The hyperfine ground state of a manganese ion with 29 nuclei

A spin 3/2, S₁, has H = Σ A S₁·I (model values, MHz) with 1 × ⁵⁵Mn (I = 5/2, A = 60), 6 × ¹⁹F (I = 1/2, A = 20), 6 × ³⁵Cl (I = 3/2, A = 10), 4 × ¹⁹F (I = 1/2, A = 5), 6 × ¹⁴N (I = 1, A = 4) and 6 × ³⁵Cl (I = 3/2, A = 1). Bound the lowest energy E₀.

Bounds are rounded outwards (lower ones down, upper ones up), term by term in the sums for δ. Errors come from the printed bounds.

E₀ is at least the sum of the minima of H's parts, and for spins a ≤ b a dot product lies between −a(b+1) and ab. Nucleus by nucleus, E₀ ≥ −60×(3/2)×(5/2 + 1) − 6×20×(1/2)×(3/2 + 1) − 6×10×(3/2)×(3/2 + 1) − 4×5×(1/2)×(3/2 + 1) − 6×4×1×(3/2 + 1) − 6×1×(3/2)×(3/2 + 1) = −797.5.

Call the groups' total spins S₂ to S₇. A star of bonds has no sign problem, so by Perron–Frobenius the ground state has each at its largest size, K = 5/2 for S₂, 6×1/2 = 3 for S₃, 6×3/2 = 9 for S₄, 4×1/2 = 2 for S₅, 6×1 = 6 for S₆ and 6×3/2 = 9 for S₇. Lieb–Mattis gives its total spin, S = |5/2 + 3 + 9 + 2 + 6 + 9 − 3/2| = 30. The collinear state gives E₀ ≤ −(3/2)×(60×5/2 + 20×3 + 10×9 + 5×2 + 4×6 + 1×9) = −514.5, and group by group E₀ ≥ −60×(3/2)×(5/2 + 1) − 20×(3/2)×(3 + 1) − 10×(3/2)×(9 + 1) − 5×(3/2)×(2 + 1) − 4×(3/2)×(6 + 1) − 1×(3/2)×(9 + 1) = −664.5.

Slice the couplings into nested layers, each with one coupling to a sum of spins S(…):
  40 S₁·S₂ ≥ −40×(3/2)×(5/2 + 1) = −210
  10 S₁·S(2,3) ≥ −10×(3/2)×(11/2 + 1) = −97.5
  5 S₁·S(2,3,4) ≥ −5×(3/2)×(29/2 + 1) = −116.25
  S₁·S(2,3,4,5) ≥ −1×(3/2)×(33/2 + 1) = −26.25
  3 S₁·S(2…6) ≥ −3×(3/2)×(45/2 + 1) = −105.75
  S₁·S(2…7) ≥ −1×(3/2)×(63/2 + 1) = −48.75
So E₀ ≥ −604.5.

Split S₁ into 3 spins 1/2, and minimize each alone. For spin 1/2 and A > 0 the ground state has every group up and the central spin down, mixed with single flip-flops. Its energy is −ΣAK/2 − δ, where the secular equation reads δ = Σ A²K/(2ΣAK + 2δ − A). Here 2ΣAK = 686 and A²K = 60²×5/2 = 9000, 20²×3 = 1200, 10²×9 = 900, 5²×2 = 50, 4²×6 = 96, 1²×9 = 9. The right side falls with δ, so upper and lower bounds alternate, starting from half the largest A:
  δ ≤ 30 gives δ ≥ 9000/686 + 1200/726 + 900/736 + 50/741 + 96/742 + 9/745 ≥ 13.11 + 1.65 + 1.22 + 0.06 + 0.12 + 0.01 = 16.17
  δ ≥ 16.17 gives δ ≤ 9000/658.34 + 1200/698.34 + 900/708.34 + 50/713.34 + 96/714.34 + 9/717.34 ≤ 13.68 + 1.72 + 1.28 + 0.08 + 0.14 + 0.02 = 16.92
  δ ≤ 16.92 gives δ ≥ 9000/659.84 + 1200/699.84 + 900/709.84 + 50/714.84 + 96/715.84 + 9/718.84 ≥ 13.639 + 1.714 + 1.267 + 0.069 + 0.134 + 0.012 = 16.835
  δ ≥ 16.835 gives δ ≤ 9000/659.67 + 1200/699.67 + 900/709.67 + 50/714.67 + 96/715.67 + 9/718.67 ≤ 13.644 + 1.716 + 1.269 + 0.07 + 0.135 + 0.013 = 16.847
So E₀ ≥ −3×(686/4 + 16.847) = −565.041.

From above, couple spins of sizes a and b to c (a ⊗ b → c), step by step. In a coupled state Sᵢ acts as gᵢS(X) (projection theorem), with g = 1 at first. Joining X to Y adds the energy G times the product S(X)·S(Y), where G = Σ A gᵢgⱼ over the bonds between them:
  Align S(2,3,4) to 29/2: g = 5/29 for spin 5/2, 6/29 for spin 3 and 18/29 for spin 9.
  Align S(5,6,7) to 17: g = 2/17 for spin 2, 6/17 for spin 6 and 9/17 for spin 9.
  S₁ with S(2,3,4), 3/2 ⊗ 29/2 → 13: product (182 − 3.75 − 224.75)/2 = −23.25, G = 60×(5/29) + 20×(6/29) + 10×(18/29) = 600/29, energy −13950/29; g scales by (3.75 − 23.25)/182 = −3/28 and 31/28.
  S(1,2,3,4) with S(5,6,7), 13 ⊗ 17 → 30: product (930 − 182 − 306)/2 = 221, G = 5×(−3/28)×(2/17) + 4×(−3/28)×(6/17) + 1×(−3/28)×(9/17) = −129/476, energy −1677/28.
So E₀ ≤ −13950/29 − 1677/28 < −540.92, with S = 30.

Diagonalizing 84 states certifies −562.13 ≤ E₀ ≤ −562.12 MHz. Measured from the upper end, and relative to the 47.62 that it gains below the collinear state, the errors are 494% for nuclei, 215% for groups, 89% for layers, 6.1% for δ and 45% for the coupled state. At total Sᶻ = 30, ⟨Sᶻ⟩ ≈ −1.359 for S₁, 2.391 for S₂, 2.983 for S₃, 8.987 for S₄, 1.999 for S₅, 5.999 for S₆ and 9.000 for S₇.